The saturation field of the spin-(½, 3/2, ½) Heisenberg three-leg ladder

Each cell n ∈ ℤ has spins aₙ, bₙ and cₙ of lengths ½, 3/2 and ½ (ħ = 1), and

H = H₀ − h Sᶻ_total, with H₀ = Σₙ [aₙ·aₙ₊₁ + bₙ·bₙ₊₁ + cₙ·cₙ₊₁ + 1.5 (aₙ·bₙ + bₙ·cₙ)].

Bracket h_sat, the least h at which the polarized state is a ground state.

Upper bounds are rounded up.

The polarized state has ⟨H₀⟩ = 2 × 1/4 + 9/4 + 2 × 1.5 × 3/4 = 5 per cell. A magnon (one spin lowered by a step) of momentum k costs an eigenvalue of h + T, where the Hermitian matrix T has

T_aa = −3.25 + cos k, T_bb = −4.5 + 3 cos k, T_cc = −3.25 + cos k, T_ab = 0.75√3, T_ac = 0, T_bc = 0.75√3.

With u = cos k, det(h + T) = (h + u − 3.25)(h² + 4uh − 7.75h + 3u² − 14.25u + 11.25). This is h(h − 2.25)(h − 3.75) at k = 0 and (h − 4.25)(h² − 11.75h + 28.5) at k = π. Over all k, the largest root in h occurs at k = π. Below it a magnon lowers the energy, so h_sat ≥ h₁ = (47 + √385)/8 ≈ 8.327677.

For each spin let ν = s − Sᶻ and β = S⁺/√(2s). Then, summing the quadratic form over sites, H = const + β†(h + T)β + V, with

V = Σₙ [ν(aₙ)ν(aₙ₊₁) + ν(bₙ)ν(bₙ₊₁) + ν(cₙ)ν(cₙ₊₁) + 1.5 [ν(aₙ)ν(bₙ) + ν(bₙ)ν(cₙ)] + (h − 4.5) ν(bₙ)(ν(bₙ) − 1)/3].

Every part is nonnegative at h₁, so h_sat = h₁ exactly.

For comparison, H is the sum of the translates of

K = a₁·a₂ + b₁·b₂ + c₁·c₂ + (3/4) (a₁·b₁ + a₂·b₂ + b₁·c₁ + b₂·c₂) − h[(1/2) (aᶻ₁ + aᶻ₂ + bᶻ₁ + bᶻ₂ + cᶻ₁ + cᶻ₂)],

whose polarized state lies below all its states with 1, 2, 3 and 4 magnons beyond h ≈ 8.32768, 7.402, 6.511 and 5.663 respectively (no larger number needs more than the highest of these), so h_sat ≤ 8.32768.

With coupling g on aₙ·bₙ + bₙ·cₙ, the cluster c₁…a₄ confirms each h₁ as h_sat to 0.00001:

g | h₁ | reached at
−1.5 | (17 + √577)/8 ≈ 5.1276 | k = π
0.375 | (143 + √3937)/32 ≈ 6.4295 | k = π
0.75 | (79 + √1057)/16 ≈ 6.9695 | k = π
2.25 | (109 + √2473)/16 ≈ 9.9206 | k = π
3 | (31 + √241)/4 ≈ 11.6310 | k = π
4.5 | (77 + √1993)/8 ≈ 15.2054 | k = π